Confining the equilibrium size of ¹A₁g in two electrons on four charges 1/3 (square)

Two electrons move in the continuum around fixed point charges: X(1), X(2), X(3) and X(4) go round a square of side R. In atomic units Ĥ = h₁ + h₂ + 1/r₁₂ + C/R, with h = −∇²/2 − (1/3)/r_X(1) − (1/3)/r_X(2) − (1/3)/r_X(3) − (1/3)/r_X(4). Here C/R is the centres' exact repulsion, so C is 4·(1/9)/1 + 2·(1/9)/1.414 ≈ 0.602. The point group is D4h, with X(1) at (0.71, 0, 0)R, X(2) at (0, 0.71, 0)R, X(3) at (−0.71, 0, 0)R and X(4) at (0, −0.71, 0)R. E(R) is the lowest level in ¹A₁g (totally symmetric). Where is its minimum, with the shape held fixed?

Bounds are rounded outwards (lower ones down, upper ones up), C is rounded down in the bound for small R, and each chord's constant term comes from its rounded slope. Gaps and percentages come from the printed numbers, and the gaps are rounded up.

At each size, h is replaced by certified lower bounds on its levels, and 1/r₁₂ by the smaller (Q r₁₂ Q)⁻¹ on a set Q of orbital pairs. That is Bazley's lower bound on E, and it also gives a ρ below the next level. A normalized ψ of K correlated Gaussians gives the upper bound λ, with residual r = (Ĥ − λ)ψ. For a shift c that makes Ĥ + c positive, (Ĥ − E)(Ĥ − ρ)/(Ĥ + c) ≥ 0. This weighted form of Temple's inequality puts E within the gap μ(ρ + c)/(ρ − λ) of λ, for a certified μ ≥ ⟨r|(Ĥ + c)⁻¹|r⟩, rounded up far enough to cover the rounding of λ. An uncertified scan with a small basis locates the well and guides the choice of sizes. At R = 2.02, where ρ = −0.220 and c = 1.083:

K | λ | weighted gap
8 | −0.2971 | 0.000924·0.863/0.0771 ≤ 0.0104
16 | −0.29748 | 0.000127·0.863/0.07748 ≤ 0.00142
32 | −0.297525 | 1.12×10⁻⁵·0.863/0.077525 ≤ 0.000125
64 | −0.29752861 | 8.66×10⁻⁷·0.863/0.07752861 ≤ 0.00000964
128 | −0.29752887 | 1.02×10⁻⁷·0.863/0.07752887 ≤ 0.00000114

The well's lowest upper bound is U = −0.29752887, at R = 2.02. Other sizes, each with its own c, can do with fewer Gaussians where they lie well above that:

R | Bazley | ρ | K | λ | weighted gap | best lower bound L | seconds
1 | −0.2079 | −0.089 | 8 | −0.1989 | 0.00122·1.5/0.1099 ≤ 0.0167 | −0.2079 | 18
1.65 | −0.2990 | −0.204 | 32 | −0.291329 | 1.14×10⁻⁵·1.142/0.087329 ≤ 0.000150 | −0.291479 | 19
1.92 | −0.3033 | −0.216 | 64 | −0.2971733 | 1.01×10⁻⁶·1.041/0.0811733 ≤ 0.0000130 | −0.2971863 | 32
1.995 | −0.3033 | −0.219 | 128 | −0.297508664 | 9.08×10⁻⁸·0.86/0.078508664 ≤ 0.000000995 | −0.297509659 | 94
2.012 | −0.3034 | −0.220 | 128 | −0.29752703 | 1.02×10⁻⁷·0.862/0.07752703 ≤ 0.00000114 | −0.29752817 | 93
2.02 | −0.3034 | −0.220 | 128 | −0.29752887 | 1.02×10⁻⁷·0.863/0.07752887 ≤ 0.00000114 | −0.29753001 | 92
2.027 | −0.3033 | −0.220 | 128 | −0.29752701 | 9.37×10⁻⁸·0.864/0.07752701 ≤ 0.00000105 | −0.29752806 | 91
2.045 | −0.3033 | −0.220 | 128 | −0.29750768 | 9.69×10⁻⁸·0.846/0.07750768 ≤ 0.00000106 | −0.29750874 | 88
2.12 | −0.3028 | −0.222 | 64 | −0.2972182 | 9.28×10⁻⁷·0.835/0.0752182 ≤ 0.0000104 | −0.2972286 | 37
2.45 | −0.2975 | −0.223 | 32 | −0.293013 | 1.14×10⁻⁵·0.752/0.070013 ≤ 0.000123 | −0.293136 | 19
4.3 | −0.2500 | −0.206 | 8 | −0.24825 | 0.000808·0.515/0.04225 ≤ 0.00985 | −0.2500 | 15
9 | −0.1787 | −0.153 | 8 | −0.17805 | 0.000742·0.331/0.02505 ≤ 0.00981 | −0.1787 | 16
19 | −0.1381 | −0.125 | 8 | −0.13744 | 0.000240·0.354/0.01244 ≤ 0.00683 | −0.1381 | 16

Scaling lengths by R turns R²Ĥ into a kinetic energy plus R times a fixed potential, so R²E is concave and lies above its chords. Between sizes a and b, R²(E − U) is therefore at least its own chord less |U|(R − a)(b − R). Give each size with L > U the reach w = R√((L − U)/|U|), rounded down. By Cauchy–Schwarz, E stays above U between two sizes whose reaches add up to more than the step between them:

R | L − U | w | w + next w, against the step
1 | 0.08962887 | 0.548 | 0.783 > 0.65
1.65 | 0.00604987 | 0.235 | 0.3001 > 0.27
1.92 | 0.00034257 | 0.0651 | 0.0811 > 0.075
1.995 | 0.000019211 | 0.016 | 0.01908 > 0.017
2.012 | 0.00000070 | 0.00308 | —
2.02 | −0.00000114 | no reach | —
2.027 | 0.00000081 | 0.00334 | 0.02014 > 0.018
2.045 | 0.00002013 | 0.0168 | 0.0841 > 0.075
2.12 | 0.00030027 | 0.0673 | 0.3643 > 0.33
2.45 | 0.00439287 | 0.297 | 2.007 > 1.85
4.3 | 0.04752887 | 1.71 | 7.39 > 4.7
9 | 0.11882887 | 5.68 | 19.58 > 10
19 | 0.15942887 | 13.9 | —

For small R, uniting the centres and dropping the electrons' repulsion (1s², charge 4/3) gives E ≥ −16/9 + 0.6015/R, which is at least −0.28 up to R = 0.4. Its reach there is 0.097, and 0.645 > 0.6 joins it to R = 1. For large R, the lowest level of h is above −0.1058 at R = 19 and never falls on stretching (Lieb and Simon), so from there on E ≥ −0.2116 > U. Over all R, then, E is lowest between R = 2.012 and 2.027 (±0.37%). The chords there, rounded down to R²E ≥ 1.21111414 − 1.20057208R and 1.21593649 − 1.20295938R, keep E above −0.2975305 and −0.2975302, so that minimum is in [−0.2975305, −0.29752887]. The minimum is between 0.18641775 and 0.1864194 below separated centres with one 1s electron on a charge 1/3 and one 1s electron on another charge 1/3 (−1/18 − 1/18 = −1/9), a depth known to ±0.00044%. Other ways of breaking up, or of changing shape, may lie lower. Bazley's bounds alone first exceed U at R = 1 and 2.45, going outwards.